The magnetization curve of the spin-1 Heisenberg chain with pendant triangles

Each cell n ∈ ℤ has spins aₙ, bₙ and cₙ of length 1 (ħ = 1), and

H = H₀ − h Sᶻ_total, with H₀ = Σₙ [aₙ·aₙ₊₁ + aₙ·bₙ + aₙ·cₙ + bₙ·cₙ].

Bound M, the ground state's Sᶻ per cell, for h ≥ 0.

Bounds on energies, M and h are rounded outwards (lower ones down, upper ones up). Widths come from the printed bounds.

Let e(h) be the ground-state energy per cell. At h = 2, the translates of

K = a₁·a₂ + a₁·b₁ + a₁·c₁ + b₁·c₁ − 2 aᶻ₁ − 2 bᶻ₁ − 2 cᶻ₁

add up to H. The lowest sectors of K begin at −5.323 for total Sᶻ = 0 (19 states), −5.600 for 1 (16), −5.553 for 2 (10) and −4.343 for 3 (4). So e(2) ≥ −5.600.

Below, L ≤ e comes in the same way from clusters of up to seven spins, with optimized weights. These are separate certificates, which are not printed, and L(2) = −5.193 improves on the bound from K. A matrix-product state with ⟨H₀⟩ ≤ ε and magnetization m (both rounded safely) gives e ≤ U = ε − hm, rounded up. Reversing all spins shows that M ≥ 0 for h > 0. A ground state at h is a trial state at h′, so (h′ − h)M ≤ U(h) − L(h′), and the best h′ on each side gives the last column. A cluster certificate proves M = 3 for h > 6.373.

h | ε | m | U | L | proved M
0 | −3.6123 | 0 | −3.6123 | −3.731 | within ±0.41
0.5 | −3.4414 | 0.5 | −3.6914 | −3.816 | 0 to 0.75
1 | −2.9617 | 1 | −3.9617 | −4.064 | 0.29 to 1.18
1.5 | −2.9617 | 1 | −4.4617 | −4.547 | 0.79 to 1.47
2 | −2.0573 | 1.5 | −5.0573 | −5.193 | 1.02 to 1.96
2.5 | −1.188 | 1.8792 | −5.886 | −6.041 | 1.38 to 2.16
3 | −0.8275 | 2.0111 | −6.8608 | −7.012 | 1.66 to 2.29
3.5 | −0.4151 | 2.1381 | −7.8984 | −8.037 | 1.85 to 2.39
4 | 0.0556 | 2.2636 | −8.9988 | −9.149 | 1.98 to 2.49
4.5 | 0.606 | 2.393 | −10.1625 | −10.304 | 2.12 to 2.64
5 | 1.2408 | 2.5266 | −11.3922 | −11.479 | 2.24 to 2.74
5.5 | 1.9293 | 2.6578 | −12.6886 | −12.798 | 2.41 to 2.82
6 | 2.7036 | 2.7923 | −14.0502 | −14.127 | 2.57 to 2.90
6.5 | 4 | 3 | −15.5 | −15.5 | 3

The trial states stay at m ≈ 1 (1/3 of saturation) from h = 1 to 1.5, but with U − L up to 0.1023 there, M is held only loosely. The trial state at h = 1 has, averaged over n, ⟨aᶻₙ⟩ = 0.067, ⟨bᶻₙ⟩ = 0.467, ⟨cᶻₙ⟩ = 0.467, ⟨aₙ·aₙ₊₁⟩ = −1.176, ⟨aₙ·bₙ⟩ = −0.643, ⟨aₙ·cₙ⟩ = −0.643 and ⟨bₙ·cₙ⟩ = −0.500.

At h = 1.5, the rows 1 and 2 give (−4.064 + 4.4617)/0.5 ≤ M ≤ (−4.4617 + 5.193)/0.5. That interval depends on the cluster (a run of sites in the order a₁, b₁, c₁, a₂, …) as follows. The row a₁…a₂ beats the −5.600 of K on the same cluster, because K has simple weights in place of the optimal ones.

best of up to three clusters of each length, by the sum of both L | L(1) | L(2) | M(1.5) | width, as a part of saturation | time
a₁…a₂ | −4.439 | −5.568 | 0.04 to 2.22 | 73% | 0.08 s
a₁…b₂ | −4.437 | −5.549 | 0.04 to 2.18 | 71% | 0.2 s
a₁…c₂ | −4.323 | −5.455 | 0.27 to 1.99 | 57% | 0.1 s
first table (up to 7 spins) | −4.064 | −5.193 | 0.79 to 1.47 | 23% | 0.9 s

The rounded table can't prove an exactly flat plateau, but it limits how wide one can be. A state of magnetization M has ⟨H₀⟩ ≥ L + hM for every row of the first table. To be a ground state it must lie at or below every trial energy, which is possible only between the fields listed here for chosen values of M.

M | ⟨H₀⟩ ≥ | lowest h | highest h
0 | −3.731 | 0 | (−3.4414 + 3.731)/0.5 ≤ 0.58
1 | −3.047 | (−3.047 + 3.4414)/(1 − 0.5) ≥ 0.78 | (−2.0573 + 3.047)/(1.5 − 1) ≤ 1.98
2 | −1.012 | (−1.012 + 2.0573)/(2 − 1.5) ≥ 2.09 | (0.0556 + 1.012)/(2.2636 − 2) ≤ 4.06